Consistent marginals for the spin-3/2 XX chain

Each site n ∈ ℤ has a spin Sₙ of length 3/2 (ħ = 1), and

H = Σₙ [SˣₙSˣₙ₊₁ + SʸₙSʸₙ₊₁].

Bound the ground-state energy per site, e, by requiring a cluster's density matrix to look translation invariant.

Gaps and percentages come from the printed, rounded numbers.

On S₁…S₄, sharing each term equally among its copies gives

K = (1/3) (Sˣ₁Sˣ₂ + Sʸ₁Sʸ₂ + Sˣ₂Sˣ₃ + Sʸ₂Sʸ₃ + Sˣ₃Sˣ₄ + Sʸ₃Sʸ₄),

whose translates add up to H. The lowest sectors of K begin at −2.5178 for total Sᶻ = 0 (44 states), −2.456 for ±1 (40) and −2.265 for ±2 (31). So e ≥ −2.5178 (bounds are verified and rounded outwards). Averaged over translations, the true state has the same reduced density matrix (marginal) on S₁S₂S₃ and S₂S₃S₄, and minimizing ⟨K⟩ under that condition raises the bound to −2.4936. To see what matters, each row below requires one more operator to have the same mean on all its copies in the cluster. Each was picked for its gain and simplicity, from up to 13 tried at that step.

operator | copies' means in the previous optimal density matrix | e ≥ | part of the full gain so far
SˣₙSˣₙ₊₁ + SʸₙSʸₙ₊₁ | −2.59, −2.38, −2.59 | −2.5011 | 69%
(Sᶻₙ)² | 0.59, 0.72, 0.72, 0.59 | −2.4936 | 100%

The multipliers of these conditions add terms that cancel between translates. Rounded, they give the certificate

K′ = 0.25 (Sˣ₁Sˣ₂ + Sʸ₁Sʸ₂) + 0.5 (Sˣ₂Sˣ₃ + Sʸ₂Sʸ₃) + 0.25 (Sˣ₃Sˣ₄ + Sʸ₃Sʸ₄) − 0.05 (Sᶻ₁)² + 0.05 (Sᶻ₂)² + 0.05 (Sᶻ₃)² − 0.05 (Sᶻ₄)².

The lowest sectors of K′ begin at −2.49364 for total Sᶻ = 0, −2.458 for ±1 and −2.342 for ±2. So e ≥ −2.4937. The last row's −2.4936 uses the multipliers before rounding, in a separate certificate.

Matrix-product states of bond dimension χ give e ≤ −2.394 (χ = 2), −2.411 (χ = 4) and −2.414 (χ = 8 to 32). The best product state found has −2.250, so the correlation energy is about 0.164. The table's three lower bounds impose no condition, equal means for the terms of H, and equal marginals. The gap from the third to −2.414 is given relative to the correlation energy.

cluster | states | no condition | terms of H | marginals | gap | time
S₁S₂ | 16 | −2.803 | −2.803 | −2.803 | 237% | 0.04 s
S₁S₂S₃ | 64 | −2.545 | −2.545 | −2.537 | 75% | 0.1 s
S₁…S₄ | 256 | −2.5178 | −2.5011 | −2.4936 | 49% | 0.2 s

Hence −2.4936 ≤ e ≤ −2.414. The lower bound comes from the marginals on S₁…S₄, by a separate certificate that is not printed. On S₁…S₄, operators outside H close 9% of the gap left at −2.5011.

uncertified mean | optimum on 4 spins | trial state
SˣₙSˣₙ₊₁ + SʸₙSʸₙ₊₁ | −2.494 | −2.415
(Sᶻₙ)² | 0.690 | 0.710

The optimum has entropy under 0.01 bits on S₁…S₄ but 1.76 on S₁S₂S₃, a drop that no translation-invariant state can have.